The hyperfine ground state of a trapped electron with 106 nuclei

A spin 1/2, S₁, has H = Σ A S₁·I (model values, MHz) with 6 × ³⁹K (I = 3/2, A = 60), 8 × ¹⁹F (I = 1/2, A = 24), 8 × ³⁹K (I = 3/2, A = 15), 12 × ³⁵Cl (I = 3/2, A = 12), 24 × ²³Na (I = 3/2, A = 5), 24 × ³⁹K (I = 3/2, A = 2) and 24 × ²³Na (I = 3/2, A = 1). Bound the lowest energy E₀.

Bounds are rounded outwards (lower ones down, upper ones up), term by term in the sums for δ. Errors come from the printed bounds.

E₀ is at least the sum of the minima of H's parts, and for spins a ≤ b a dot product lies between −a(b+1) and ab. Nucleus by nucleus, E₀ ≥ −6×60×(1/2)×(3/2 + 1) − 8×24×(1/2)×(1/2 + 1) − 8×15×(1/2)×(3/2 + 1) − 12×12×(1/2)×(3/2 + 1) − 24×5×(1/2)×(3/2 + 1) − 24×2×(1/2)×(3/2 + 1) − 24×1×(1/2)×(3/2 + 1) = −1164.

Call the groups' total spins S₂ to S₈. A star of bonds has no sign problem, so by Perron–Frobenius the ground state has each at its largest size, K = 6×3/2 = 9 for S₂, 8×1/2 = 4 for S₃, 8×3/2 = 12 for S₄, 12×3/2 = 18 for S₅, 24×3/2 = 36 for S₆, 24×3/2 = 36 for S₇ and 24×3/2 = 36 for S₈. Lieb–Mattis gives its total spin, S = |9 + 4 + 12 + 18 + 36 + 36 + 36 − 1/2| = 301/2. The collinear state gives E₀ ≤ −(1/2)×(60×9 + 24×4 + 15×12 + 12×18 + 5×36 + 2×36 + 1×36) = −660, and group by group E₀ ≥ −60×(1/2)×(9 + 1) − 24×(1/2)×(4 + 1) − 15×(1/2)×(12 + 1) − 12×(1/2)×(18 + 1) − 5×(1/2)×(36 + 1) − 2×(1/2)×(36 + 1) − 1×(1/2)×(36 + 1) = −719.5.

Slice the couplings into nested layers, each with one coupling to a sum of spins S(…):
  36 S₁·S₂ ≥ −36×(1/2)×(9 + 1) = −180
  9 S₁·S(2,3) ≥ −9×(1/2)×(13 + 1) = −63
  3 S₁·S(2,3,4) ≥ −3×(1/2)×(25 + 1) = −39
  7 S₁·S(2,3,4,5) ≥ −7×(1/2)×(43 + 1) = −154
  3 S₁·S(2…6) ≥ −3×(1/2)×(79 + 1) = −120
  S₁·S(2…7) ≥ −1×(1/2)×(115 + 1) = −58
  S₁·S(2…8) ≥ −1×(1/2)×(151 + 1) = −76
So E₀ ≥ −690.

For spin 1/2 and A > 0 the ground state has every group up and the central spin down, mixed with single flip-flops. Its energy is −ΣAK/2 − δ, where the secular equation reads δ = Σ A²K/(2ΣAK + 2δ − A). Here 2ΣAK = 2640 and A²K = 60²×9 = 32400, 24²×4 = 2304, 15²×12 = 2700, 12²×18 = 2592, 5²×36 = 900, 2²×36 = 144, 1²×36 = 36. The right side falls with δ, so upper and lower bounds alternate, starting from half the largest A:
  δ ≤ 30 gives δ ≥ 32400/2640 + 2304/2676 + 2700/2685 + 2592/2688 + 900/2695 + 144/2698 + 36/2699 ≥ 12.27 + 0.86 + 1 + 0.96 + 0.33 + 0.05 + 0.01 = 15.48
  δ ≥ 15.48 gives δ ≤ 32400/2610.96 + 2304/2646.96 + 2700/2655.96 + 2592/2658.96 + 900/2665.96 + 144/2668.96 + 36/2669.96 ≤ 12.41 + 0.88 + 1.02 + 0.98 + 0.34 + 0.06 + 0.02 = 15.71
  δ ≤ 15.71 gives δ ≥ 32400/2611.42 + 2304/2647.42 + 2700/2656.42 + 2592/2659.42 + 900/2666.42 + 144/2669.42 + 36/2670.42 ≥ 12.407 + 0.87 + 1.016 + 0.974 + 0.337 + 0.053 + 0.013 = 15.67
  δ ≥ 15.67 gives δ ≤ 32400/2611.34 + 2304/2647.34 + 2700/2656.34 + 2592/2659.34 + 900/2666.34 + 144/2669.34 + 36/2670.34 ≤ 12.408 + 0.871 + 1.017 + 0.975 + 0.338 + 0.054 + 0.014 = 15.677
So E₀ ≥ −(2640/4 + 15.677) = −675.677, and E₀ ≤ −675.67.

From above, couple spins of sizes a and b to c (a ⊗ b → c), step by step. In a coupled state Sᵢ acts as gᵢS(X) (projection theorem), with g = 1 at first. Joining X to Y adds the energy G times the product S(X)·S(Y), where G = Σ A gᵢgⱼ over the bonds between them:
  Align S(2,3,4,5) to 43: g = 4/43 for spin 4, 9/43 for spin 9, 12/43 for spin 12 and 18/43 for spin 18.
  Align S(6,7,8) to 108: g = 1/3.
  S₁ with S(2,3,4,5), 1/2 ⊗ 43 → 85/2: product (1848.75 − 0.75 − 1892)/2 = −22, G = 60×(9/43) + 24×(4/43) + 15×(12/43) + 12×(18/43) = 24, energy −528; g scales by (0.75 − 22)/1848.75 = −1/87 and 88/87.
  S(1…5) with S(6,7,8), 85/2 ⊗ 108 → 301/2: product (22800.75 − 1848.75 − 11772)/2 = 4590, G = 5×(−1/87)×(1/3) + 2×(−1/87)×(1/3) + 1×(−1/87)×(1/3) = −8/261, energy −4080/29.
So E₀ ≤ −528 − 4080/29 = −19392/29, with S = 301/2.

Diagonalizing 8 states certifies −675.6738 ≤ E₀ ≤ −675.6737 MHz. Measured from the upper end, and relative to the 15.6737 that it gains below the collinear state, the errors are 3116% for nuclei, 280% for groups, 91% for layers, 0.021% for δ's lower bound on E₀ and 45% for the coupled state. At total Sᶻ = 301/2, ⟨Sᶻ⟩ ≈ −0.488 for S₁, 8.991 for S₂, 3.999 for S₃, 11.999 for S₄, 17.999 for S₅, 36.000 for S₆, 36.000 for S₇ and 36.000 for S₈.